Proving the ground-state spin of ions of spin 1 and 3/2 joined by a ligand at 95° as the hopping varies

The cluster has seven orbitals and nine electrons, with model parameters in eV:
- ion A: orbitals d₁ and d₂ at ε = −2; U = 3, J = 0.5
- ligand L: orbitals x and y at ε = −8; U = 4, J = 0.8
- ion B: orbitals d₁, d₂ and d₃ at ε = −4; U = 3, J = 0.5
Each atom has Σ εᵢnᵢ + U Σ nᵢ↑nᵢ↓, plus Kanamori's (U − 5J/2)nᵢnⱼ − 2J Sᵢ·Sⱼ + J(c†ᵢ↑c†ᵢ↓cⱼ↓cⱼ↑ + h.c.) for each pair of its orbitals. The hopping −t Σσ (c†ᵢσ cⱼσ + h.c.) has t = 0.88 for A(d₁)–L(x); t = −0.88 for B(d₁)–L(x); t = 0.81 for A(d₁)–L(y) and B(d₁)–L(y); t = −0.1 for A(d₁)–B(d₁).

Let H(λ) be this Hamiltonian with every hopping multiplied by λ. E(S) is the finite model's lowest energy with nine electrons and total spin S. Which spin is lowest at each point of 1.6 ≤ λ ≤ 2.4?

Lower bounds are rounded down, intervals where the spin is proved are rounded inwards, and those that contain a crossing outwards. Percentages come from the printed intervals.

Values on a grid prove nothing in between, but each E is a minimum of functions linear in λ, and so is concave. It therefore lies above the chord through any two lower bounds, between their points, and below the straight line ⟨H(λ)⟩ of any one trial state, whose slope is that state's hopping energy per unit λ. The lower bounds below come from verified Cholesky factorizations (the numbers of multiplets are 490 for S = 1/2, 224 for S = 3/2 and 21 for S = 5/2; 0.9 s in all), and the lines from the lowest state at each point, rounded upwards.

λ | E(1/2) ≥ | line above E(1/2) | E(3/2) ≥ | line above E(3/2) | E(5/2) ≥ | line above E(5/2)
1.6 | −27.7971 | −24.9296 − 1.7921λ | −27.8049 | −24.9186 − 1.8039λ | −27.8175 | −24.9021 − 1.822λ
1.7 | −27.9783 | −24.8628 − 1.8325λ | −27.9874 | −24.8511 − 1.8448λ | −28.0018 | −24.834 − 1.8633λ
1.75 | −28.0704 | −24.8304 − 1.8513λ | −28.0801 | −24.8184 − 1.8637λ | −28.0955 | −24.8011 − 1.8824λ
1.771 | −28.1094 | −24.817 − 1.8589λ | −28.1340 | −23.2188 − 2.7753λ | −28.1351 | −24.7875 − 1.8901λ
1.78 | −28.1261 | −24.8113 − 1.8621λ | −28.1590 | −23.2113 − 2.7795λ | −28.1521 | −24.7817 − 1.8934λ
2 | −28.5439 | −24.6782 − 1.9328λ | −28.7810 | −23.0366 − 2.8721λ | −28.5768 | −24.6473 − 1.9646λ
2.28 | −29.5886 | −20.7027 − 3.8972λ | −29.5990 | −22.8347 − 2.9667λ | −29.1373 | −24.495 − 2.036λ
2.4 | −30.0589 | −20.6005 − 3.9409λ | −29.9571 | −22.7541 − 3.0011λ | −29.3832 | −24.4355 − 2.0614λ

The lines above E(3/2) from λ = 2 and 2.28 meet at λ ≈ 2.13425, at a height of −29.1664. The nearest rival chord, under E(1/2), is at −29.0448 there and clears both ends too, so S = 3/2 on that whole interval. Between λ = 2.28 and 2.4, the chord under E(1/2) minus the line −22.8347 − 2.9667λ above E(3/2) goes from 0.010176 to −0.10412, which gives S = 3/2 from 2.28 up to 2.29068. Between λ = 2.4 and 2.28, the chord under E(3/2) minus the line −20.6005 − 3.9409λ above E(1/2) goes from 0.10156 to −0.013248, which gives S = 1/2 from 2.4 down to 2.294. The points were chosen one at a time, each near the middle of a long stretch that was still open. Using every interval's chords and the lines from its two ends, they decide this much:

point added | proved | share of the range left open
1.6 and 2.4 | S = 5/2 on (1.6, 1.614); S = 1/2 on (2.319, 2.4) | 88%
2 | S = 5/2 on (1.6, 1.62); S = 3/2 on (1.791, 2.27); S = 1/2 on (2.299, 2.4) | 25%
1.7 | S = 5/2 on (1.6, 1.718); S = 3/2 on (1.787, 2.27); S = 1/2 on (2.299, 2.4) | 12%
1.75 | S = 5/2 on (1.6, 1.766); S = 3/2 on (1.785, 2.27); S = 1/2 on (2.299, 2.4) | 6.0%
2.28 | S = 5/2 on (1.6, 1.766); S = 3/2 on (1.785, 2.29); S = 1/2 on (2.292, 2.4) | 2.6%
1.78 | S = 5/2 on (1.6, 1.7704); S = 3/2 on (1.7725, 2.2906); S = 1/2 on (2.2918, 2.4) | 0.41%
1.771 | S = 5/2 on (1.6, 1.77203); S = 3/2 on (1.77241, 2.29068); S = 1/2 on (2.29171, 2.4) | 0.18%

The sextet and the quartet cross somewhere in 1.77203 ≤ λ ≤ 1.77241. At λ = 1.771 their lines' slopes are −1.8901 and −2.7753, so raising λ favours the quartet. The quartet and the doublet cross somewhere in 2.29068 ≤ λ ≤ 2.29171. At λ = 2.28 their lines' slopes are −2.9667 and −3.8972, so raising λ favours the doublet.